Jaynes–Cummings–Hubbard model on the chain at filling 1

Each site of the infinite chain holds any number of photons a, and one two-level atom with lowering operator σ, so that n = a†a + σ†σ counts excitations. A site has 2 neighbours.
H = −Σ_⟨ij⟩ K_ij + Σ u_i, with K_ij = a_i†a_j + h.c. and u = 5σ†σ − 10(a†σ + σ†a).
Bound e, the lowest energy per site at mean density ⟨n⟩ = 1.

Bounds and percentage ranges are rounded outwards (lower ends down, upper ends up). Gaps and other percentages come from the printed numbers.

Anderson's bound writes H as a sum of overlapping cluster Hamiltonians h, each at least its lowest level. A chemical potential handles the density: replacing u by v = u + 6.5n shifts e by 6.5. Each h conserves N = Σ n, so small N can be diagonalized (levels at or near the minimum are rounded down, to certified floors). For the tail of large N, h is bounded by a sum of one-site floors, since ±K_ij ≤ n_i + n_j, and a tangent to the lower polariton, 5/2 − √(25/4 + 100n), gives u ≥ −125/24 − (10/3)n.
A bond has h = −K₁₂ + ½(v₁ + v₂). On |σ, σ⟩, |a, σ⟩, |a, a⟩, |aσ, 0⟩, |a², 0⟩ (symmetrized) it is [23/2, −5√2, 0, 0, 0; −5√2, 9, −5√2, −1, 0; 0, −5√2, 13/2, 0, −2; 0, −1, 0, 9, −5√2; 0, 0, −2, −5√2, 13/2]. For N = 0…5 the lowest levels are 0, −1.297, −2.0701, −2.047, −1.679, −1.09. For whole n the floor is (7/12)n − 125/48 ≥ 0.58n − 125/48 on each end, so h ≥ 0.58N − 125/24, which is at least −1.7284 from N = 6 on. So e ≥ −6.5 − 2.0701 ≥ −8.571.

For the star of bonds around a site, let h be 0.64u + 4.57n at the centre, plus the mean of 0.36u + 2.98n − K over its 2 neighbours. For N = 0…6 the lowest levels are 0, −0.702, −0.893, −0.8992, −0.641, −0.242, 0.252, and none is below 0.817 from there to N = 11. For whole n the floor is (431/300)n − 10/3 ≥ 0.39n − 10/3 on the centre and 0.39n − 0.9375 ≥ 0.39n − 0.9375 on each of 2 tips, so h ≥ 0.39N − 125/24, which is at least −0.5284 from N = 12 on. The stars add up to H with u replaced by u + 7.55n, so e ≥ −7.55 − 0.8992 ≥ −8.450.

Trial states bound e from above. The best Gutzwiller product of one-site states that was found has probabilities P(0), P(1), … ≈ 0.186, 0.644, 0.155, 0.014, 0.001, <0.001, … with |⟨a⟩| = 0.76 and |⟨σ⟩| = 0.39. From its unrounded amplitudes, on-site energy −7.0791 and hopping −1.1538 give e ≤ −8.232. Products of clusters of 2 sites, holding 1/2 of the bonds, give −8.267. Matrix-product states of bond dimension 2, 4, 8 and 12 give −8.312, −8.340, −8.344 and −8.345.

In the table, a cluster's bonds first have equal weights within a class, each with its share of its ends. Then each u, n and bond gets its own weight. The chemical potential is optimized for every entry. Sectors up to the listed N are certified one by one, on symmetric states, which hold the lowest level by Perron–Frobenius. An asterisk means that the tail's floor is reached, so a higher N could do better. Gaps from the reweighted bounds to −8.345 are relative to T = 1.08, the size of the hopping energy in the matrix-product state.
clusters | sites | N ≤ | states in the largest sector | e ≥ (equal) | e ≥ (reweighted) | gap | seconds
bonds | 2 | 18 | 37 | −8.571 | −8.571 | 21% | 0.05
stars | 3 | 10 | 211 | −8.459 | −8.450 | 9.7% | 0.2
4 consecutive sites | 4 | 26 | 23530 | −8.421 | −8.404 | 5.5% | 11
5 consecutive sites | 5 | 19 | 88266 | −8.402 | −8.389* | 4.1% | 28

For the 5 consecutive sites, leaving the weights of n, of u or of the bonds unoptimized gives −8.399, −8.400 or −8.398. With all weights free, also making equivalent sites agree on every P(n) up to n = 4 gives −8.382. Thus −8.382 ≤ e ≤ −8.345, and the Gutzwiller bound is too high by 10% to 14% of T.

With the hopping scaled by s, using reweighted stars:
s | e ≥ | Gutzwiller e ≤
1/4 | −7.846 | −7.807
1/2 | −7.970 | −7.814
3/4 | −8.180 | −7.972
5/4 | −8.758 | −8.539
3/2 | −9.090 | −8.873
2 | −9.797 | −9.587
As e is concave in s, the true hopping energy at s = 1 is at least (−9.797 + 8.345)/1 = −1.452 and at most (−8.345 + 7.97)/0.5 = −0.75.